Proving the ground-state spin of a linear bridge between formally e_g¹ and e_g³ ions as the crystal field varies

The cluster has five orbitals and six electrons, with model parameters in eV:
- ion A: orbitals z² and x²−y² at ε = 0, with x²−y² raised by 0.5; U = 6, J = 1
- ligand L: orbital z at ε = 0; no interaction
- ion B: orbitals z² and x²−y² at ε = −10.5, with z² raised by 0.5; U = 6, J = 1
Each atom has Σ εᵢnᵢ + U Σ nᵢ↑nᵢ↓, plus Kanamori's (U − 5J/2)nᵢnⱼ − 2J Sᵢ·Sⱼ + J(c†ᵢ↑c†ᵢ↓cⱼ↓cⱼ↑ + h.c.) for each pair of its orbitals. The hopping −t Σσ (c†ᵢσ cⱼσ + h.c.) has t = 1 for A(z²)–L(z) and B(z²)–L(z).

Let H(λ) be this Hamiltonian with λ eV added to the levels of A(z²) and B(z²). E(S) is the finite model's lowest energy with six electrons and total spin S. Which spin is lowest at each point of 0 ≤ λ ≤ 1?

Lower bounds are rounded down, intervals where the spin is proved are rounded inwards, and those that contain a crossing outwards. Percentages come from the printed intervals.

Values on a grid prove nothing in between, but each E is a minimum of functions linear in λ, and so is concave. It therefore lies above the chord through any two lower bounds, between their points, and below the straight line ⟨H(λ)⟩ of any one trial state, whose slope is that state's occupation of the raised orbitals. The lower bounds below come from verified Cholesky factorizations (the numbers of multiplets are 50 for S = 0 and 45 for S = 1; 0.1 s in all), and the lines from the lowest state at each point, rounded upwards.

λ | E(0) ≥ | line above E(0) | E(1) ≥ | line above E(1) | other spins ≥
0 | −18.5544 | −18.5543 + 2.1541λ | −18.4484 | −18.4483 + 2.098λ | −15.0463
0.24 | −18.0396 | −18.5522 + 2.1363λ | −18.0352 | −18.3189 + 1.1827λ | −14.4583
0.25 | −18.0183 | −18.552 + 2.1356λ | −18.0233 | −18.3187 + 1.1819λ | −14.4341
0.3 | −17.9408 | −18.289 + 1.1612λ | −17.9643 | −18.3176 + 1.1781λ | −14.3134
0.5 | −17.7097 | −18.2844 + 1.1496λ | −17.7302 | −18.3119 + 1.1637λ | −13.8365
1 | −17.1414 | −18.2661 + 1.1249λ | −17.1561 | −18.2901 + 1.1342λ | −12.6807

The lines above E(1) from λ = 0.5 and 1 meet at λ ≈ 0.739, at a height of −17.4519. The nearest rival chord, under E(0), is at −17.4381 there and clears both ends too, so S = 1 on that whole interval. Between λ = 0.24 and 0.25, the chord under E(1) minus the line −18.5522 + 2.1363λ above E(0) goes from 0.004288 to −0.005175, which gives S = 0 from 0.24 up to 0.24453. Between λ = 0.25 and 0.24, the chord under E(0) minus the line −18.3187 + 1.1819λ above E(1) goes from 0.004925 to −0.004556, which gives S = 1 from 0.25 down to 0.245. The points were chosen one at a time, each near the middle of a long stretch that was still open. Using every interval's chords and the lines from its two ends, they decide this much:

point added | proved | share of the range left open
0 and 1 | S = 0 on (0, 0.12); S = 1 on (0.95, 1) | 83%
0.5 | S = 0 on (0, 0.14); S = 1 on (0.47, 1) | 33%
0.3 | S = 0 on (0, 0.19); S = 1 on (0.28, 1) | 9.0%
0.25 | S = 0 on (0, 0.238); S = 1 on (0.245, 1) | 0.70%
0.24 | S = 0 on (0, 0.24453); S = 1 on (0.24481, 1) | 0.028%

The singlet and the triplet cross somewhere in 0.24453 ≤ λ ≤ 0.24481. At λ = 0.24 their lines' slopes are 2.1363 and 1.1827, so raising λ favours the triplet.